Is there a bond in the 3dδg state of an electron and the charges 0.8 and 0.8?

An electron in ℝ³ has H = −½Δ − 0.8/r_A − 0.8/r_B in atomic units, with A and B fixed R apart. In ξ = (r_A+r_B)/R and η = (r_B−r_A)/R, the level that becomes 3d in the united atom, 3dδg, has axial angular momentum m = 2, no node in ξ and no node in η. With its energy E(R), does W = E + 0.64/R have a well, or dip under its limit at infinite R?

Bounds are rounded outwards (lower ones down, upper ones up), with the well's depth and R²E rounded down, distances after "good to" up, and chords' coefficients to the nearest. The percentage comes from the printed numbers.

At large R, 3dδg becomes the symmetric pair of n = 3 parabolic states with n₁ = 0, n₂ = 0, at −8/225. There W ≈ −0.03556 − 4/(25R) + 45/R³ (uncertified), which attracts at long range through the charges 0.8 and −0.2 of the fragments.

With E = −2p²/R², 2r_Ar_B(H−E) is the sum of X = −∂(ξ²−1)∂ + 4/(ξ²−1) + p²(ξ²−1) − 1.6Rξ on ξ > 1 and Y = −∂(1−η²)∂ + 4/(1−η²) + p²(1−η²) on |η| < 1. X's lowest eigenvalue α and Y's lowest β grow with p and cancel at the level, so 3dδg lies above a trial energy exactly when α + β > 0 there. On Laguerre and Legendre series, X and Y are diagonal plus a sum of squares. Dropping the squares beyond a cut gives exact floors under α and β, and zeroing the coefficients beyond it gives ceilings.
An uncertified scan of the curve suggests three distances, and their energies the trial value W = −0.0445, where p² = 0.32R + 0.02225R²:
R = 10, p² ≈ 5.4250: α ≥ −9.7 and β ≥ 10.5, so α + β ≥ 0.8.
R = 15, p² ≈ 9.8063: α ≤ −14.23 and β ≤ 14.18, so α + β ≤ −0.05.
R = 20, p² ≈ 15.300: α ≥ −18.44 and β ≥ 18.49, so α + β ≥ 0.05.
So W is under −0.0445 at 15 but above it at 10 and 20, and has a minimum between. Shorter cuts at N Laguerre and L Legendre terms of the right parity show how many that takes:
N | L | W(10) ≥ | W(15) ≤ | W(20) ≥ | well? | time
2 | 2 | −0.03904 | −0.04464 | −0.04844 | undecided | 7 ms
2 | 3 | −0.03894 | −0.04465 | −0.04448 | yes | 6 ms
3 | 3 | −0.03887 | −0.04468 | −0.04436 | yes | 7 ms

Closer triples narrow it. W(17) is at least 1.1×10⁻⁵ under W(16) and 9.8×10⁻⁵ under W(18). W(16.6) is at least 1.9×10⁻⁶ under W(16.4) and 2.9×10⁻⁶ under W(16.8). W(16.58) is at least 1.9×10⁻⁸ under W(16.56) and 3.0×10⁻⁸ under W(16.6). So a minimum lies within 0.02 of 16.58, where W ≤ −0.04486.

Here are more enclosures along 3dδg. The kinetic energy T, and W's slope, which the virial theorem gives as −(W+T)/R from unrounded values, are uncertified.
R | E | W + 8/225 | T | slope
9.9 | [−0.10324, −0.10323] | [−0.00304, −0.00302] | 0.0666 | −0.0028
13 | [−0.09292, −0.09291] | [−0.00814, −0.00812] | 0.0542 | −0.00081
17 | [−0.08251, −0.08250] | [−0.00931, −0.00929] | 0.0440 | 5×10⁻⁵
21 | [−0.07455, −0.07454] | [−0.00852, −0.00850] | 0.0380 | 0.00029
27 | [−0.06588, −0.06587] | [−0.00663, −0.00661] | 0.0339 | 0.00031
41 | [−0.05494, −0.05493] | [−0.00378, −0.00376] | 0.0348 | 0.00011
60 | [−0.04877, −0.04876] | [−0.00255, −0.00253] | 0.0357 | 4.0×10⁻⁵

To cover the gaps between these points, note that the product RE falls as R grows, with slope −T. So a floor under E at R keeps W ≥ −0.053 inwards as far as (RE + 0.64)/(−0.053):
E(60) ≥ −0.0488 gives RW ≥ −2.288, good to 44.
E(44) ≥ −0.0536 gives RW ≥ −1.7184, good to 33.
E(33) ≥ −0.06 gives RW ≥ −1.34, good to 25.3.
E(25.3) ≥ −0.0681 gives RW ≥ −1.08293, good to 20.5.
E(20.5) ≥ −0.0755 gives RW ≥ −0.90775, good to 17.2.
E(17.2) ≥ −0.0821 gives RW ≥ −0.77212, good to 14.6.
E(14.6) ≥ −0.0885 gives RW ≥ −0.6521, good to 12.4.
E(12.4) ≥ −0.0948 gives RW ≥ −0.53552, good to 10.2.
E(10.2) ≥ −0.103 gives RW ≥ −0.4106, good to 7.8.
E(7.8) ≥ −0.112 gives RW ≥ −0.2336, good to 4.5.
E(4.5) ≥ −0.127 gives RW ≥ 0.0685, good to 0.
That is 11 steps. W ≥ −0.0465 takes 27 steps (0.2 s). W ≥ −0.0451 takes 74 steps (0.6 s).

As the lowest level of its symmetry, 3dδg also has a concave R²E, since in lengths scaled by R it is the minimum of expectation values that are linear in R. So its chords are floors. W ≥ −0.0465 takes 6 chords, among them (coefficients rounded)
5 to 10: R²E from −3.112 to −10.29, so W ≥ 4.066/R² − 0.7956/R ≥ −0.03890
10 to 15: R²E from −10.29 to −19.66, so W ≥ 8.45/R² − 1.234/R ≥ −0.04506
15 to 20: R²E from −19.66 to −30.54, so W ≥ 12.98/R² − 1.536/R ≥ −0.04545
20 to 30: R²E from −30.54 to −56.38, so W ≥ 21.14/R² − 1.944/R ≥ −0.04470
30 to 60: R²E from −56.38 to −175.56, so W ≥ 62.8/R² − 3.33267/R ≥ −0.04422
The closer floor −0.04489 takes 11 chords.

So the least W for R ≤ 60 is in [−0.04489, −0.04486], a gap of 0.32% of the depth 0.00930 that comes next. 3dδg is bound by at least 0.00930 hartree (0.25 eV) against −8/225. Multiplying both charges by t, at R/t, multiplies E by t² and the repulsion by t³, so it stays bound for t < 1 + 0.00930×16.58/0.64, which is at least 1.24.